Frustrating spins 5/2 on a centred tetrahedron

All 5 sites have spin s = 5/2. H = Σ J Sᵢ·Sⱼ over 10 bonds:
J = 4 on 4–5
J = 1 on 1–4, 2–4, 3–4
J = x on 1–2, 1–3, 1–5, 2–3, 2–5, 3–5
As x rises from 0, bound the first point x* at which the ground state's total spin changes.

Bounds are rounded outwards (lower ones down, upper ones up), and the intercepts and slopes of the states' lines are rounded up. Percentages come from the printed bounds.

Write H = A + xB. For x ≤ 0, Lieb–Mattis applies to the sublattices {1,2,3,5} and {4}, of spins 4×5/2 = 10 and 5/2, so S = 15/2. Let E be the lowest energy with S = 15/2, and F that of the other 12 sectors. Certified diagonalization (<0.1 s) gives, at x = 0:
S | multiplets | energy ≥ | slope ⟨B⟩ ≤
7/2 | 120 | −41.087 | 2.626
9/2 | 115 | −43.227 | 9.563
11/2 | 100 | −45.428 | 17.519
13/2 | 79 | −47.673 | 26.490
15/2 | 56 | −49.953 | 36.471
17/2 | 35 | −36.679 | 35.519
19/2 | 20 | −21.093 | 34.934
21/2 | 10 | −2.759 | 35.040
The 5 sectors left out have energy ≥ −39.037.

Split B into solvable pieces, with S(…) summing spins:
  0.5 S(1,2,3,5)² ≥ 0
Subtract the squares' s(s+1) terms, 2×8.75 = 17.5. So B ≥ −17.5. By Weyl, F ≥ −47.673 − 17.5x while E's state at x = 0 gives E ≤ −49.952 + 36.471x, so x* ≥ 2.279/53.971 ≥ 0.0422.

E and F are concave, so they lie above their chords and below their states' lines ⟨A⟩ + x⟨B⟩. The spin holds while one of E's lines is under F's chords, and has changed once one of F's lines is under E's chords. A coarse scan first finds the spin changed at x = 0.5, so start there.
x = 0.5: E ≥ −31.956 with line −49.583 + 35.258x, and F ≥ −41.536 (S = 1/2) with line −35.455 − 12.159x.
  −49.952 + 36.471x minus F's chord is −2.279 at 0 and 9.8195 at 0.5, so x* ≥ 0.5×2.279/12.0985 ≥ 0.094.
  S = 13/2's line from x = 0, −47.672 + 26.49x, minus E's chord is 2.281 at 0 and −2.471 at 0.5, so x* ≤ 0.5×2.281/4.752 ≤ 0.25.
x = 0.2: E ≥ −42.688 with line −49.918 + 36.159x, and F ≥ −42.403 (S = 13/2) with line −47.64 + 26.189x.
  [0, 0.2] is safe: at worst, at 0.2, −42.686 < −42.403.
  −49.918 + 36.159x minus F's chord is −0.2832 at 0.2 and 9.6975 at 0.5, so x* ≥ 0.2 + 0.3×0.2832/9.9807 ≥ 0.208.
  −47.64 + 26.189x minus E's chord is 0.2858 at 0.2 and −2.5895 at 0.5, so x* ≤ 0.2 + 0.3×0.2858/2.8753 ≤ 0.230.
x = 0.24: E ≥ −41.2424 with line −49.9008 + 36.0773x, and F ≥ −41.357 (S = 13/2) with line −47.6235 + 26.1108x.
  −49.9008 + 36.0773x minus F's chord is −0.28234 at 0.2 and 0.114752 at 0.24, so x* ≥ 0.2 + 0.04×0.28234/0.397092 ≥ 0.2284.
  −47.6235 + 26.1108x minus E's chord is 0.28666 at 0.2 and −0.114508 at 0.24, so x* ≤ 0.2 + 0.04×0.28666/0.401168 ≤ 0.2286.

So 0.2284 ≤ x* ≤ 0.2286. The width is 0.088% of the lower end, and Weyl's bound reached 18% of that end. To first order in x, S = 13/2 would cross at (−47.673 + 49.953)/(36.471 − 26.49) ≈ 0.228. Classical spins start to cant near 0.250. Further diagonalization finds a ground state with S = 13/2 at x = 0.23; S = 1/2 at x = 0.5, 1, 1.5 and 2; S = 3/2 at x = 3 and 5; S = 5/2 at x = 10.